A donor in a parabolic wire and a transverse magnetic field

The confinement has ω_x = 1 and ω_z = 1, and B = 0.5 lies along z. In effective atomic units and without spin, H = ½(p + A)² + ½x² + ½z² − 1/r, with A = (0, ½x, 0). Enclose E, the lowest level with odd parity under (x, y) → (−x, −y) and even parity under z → −z, in the 3D continuum.

Bounds, including intermediate ones, are rounded outwards (lower ones down, upper ones up). Gaps and percentages come from the printed numbers.

Expanded, H = H₀ − 1/r with H₀ = ½p² + 0.625x² + ½z² + ½x p_y. Its normal modes have Ω⁴ − 1.25Ω² = 0, or Ω = 0 and 1.118; Ω = 1 along z. So its spectrum in the sector starts at E₀ ≈ 1.059.

By the diamagnetic inequality, 0.355(p + A)² − 1/r ≥ −0.5/0.71. The rest of H is at least 0.5481, so E ≥ −0.1562. Giving 0.21p² to the attraction puts its level n = 2 at −0.125/0.42. Then H₀ − 0.21p² has Ω⁴ − 0.725Ω² = 0, or Ω = 0 and 0.8515; Ω = 0.7616 along z, so it's at least 0.8065. Together, E ≥ 0.5088. From above, the trial function r e^(−λr) with nℓ, m = 2p, −1 has ⟨H⟩ = 0.5λ² − 0.5λ − 0.25 + 2.625/λ², and λ = 1.7 gives E ≤ 1.2534.

To prove E ≥ ε, show that H − ε has no negative eigenvalue. For a share t of the kinetic energy, write H − ε = [t(p² + λ²)/2 − 1/r] + W. The bracket is diagonal in the Sturmians, which are Coulomb functions with the common exponent λ and ⟨1/r⟩ = 1. Its entries are tλn − 1, with n = radial nodes + ℓ + 1, so only the first few are negative. If W ≥ 0, then W ≥ WP(PWP)⁻¹PW for any projector P (Aronszajn), and with P on a few Sturmians that leaves a finite matrix.

Now P takes all Sturmians with n ≤ N. The upper bound is Rayleigh–Ritz's in the same shells, with its own λ, and both are checked in interval arithmetic.
N | functions | λ | t | lower | upper | gap/binding | seconds, given λ
2 | 2 | 1.8 | 0.23 | 0.55 | 1.06 | 1.5 | 0.01
3 | 4 | 1.4 | 0.29 | 0.60 | 0.96 | 1.1 | 0.01
4 | 10 | 2 | 0.165 | 0.637 | 0.815 | 0.52 | 0.02
6 | 28 | 2 | 0.15 | 0.676 | 0.743 | 0.20 | 0.02
8 | 60 | 2.5 | 0.098 | 0.695 | 0.7262 | 0.091 | 0.03
11 | 140 | 2 | 0.136 | 0.7097 | 0.7203 | 0.031 | 0.1
15 | 336 | 2.5 | 0.093 | 0.7160 | 0.71784 | 0.0054 | 0.3
17 | 480 | 2.5 | 0.093 | 0.71687 | 0.71760 | 0.0021 | 0.7
With E₀ ≈ 1.059017, the binding energy obeys 0.34141 ≤ E₀ − E ≤ 0.34215, and relative gaps use its lower end. The earlier lower bounds fall short of the best upper one by 256% (diamagnetic inequality) and 61% (shared kinetic energy).

Keeping only the lowest angular momenta, at N = 11 and the same λ, with t searched afresh:
max ℓ | its weight in ψ at N = 17 (uncertified) | lower | upper
1 | 0.7981 | 0.59 | 0.92
3 | 0.1560 | 0.662 | 0.779
5 | 0.0349 | 0.690 | 0.739
7 | 0.0083 | 0.704 | 0.7251

The best Ritz function's moments (uncertified), with the first trial's in brackets, are ⟨1/r⟩ ≈ 0.540 (0.850), ⟨x²⟩ ≈ 0.488 (1.04), ⟨y²⟩ ≈ 5.28 (1.04), ⟨z²⟩ ≈ 0.466 (0.519) and ⟨L_z⟩ ≈ −0.114 (−1.00).

Other levels, bounded the same way:
sector | level | lower | upper | level − E ≥ | ≤
even m, even in z | 1 | 0.00403 | 0.00404 | −0.71357 | −0.71283
even m, odd in z | 1 | 1.43990 | 1.43999 | 0.72230 | 0.72312
odd m, odd in z | 1 | 1.7778 | 1.7851 | 1.0602 | 1.0683

Varying B:
B | E₀ | binding at least | at most
0.175 | 1.008 | 0.3031 | 0.3052
0.35 | 1.030 | 0.3199 | 0.3219
0.5 | 1.059 | 0.34141 | 0.34215
0.7 | 1.110 | 0.3759 | 0.3778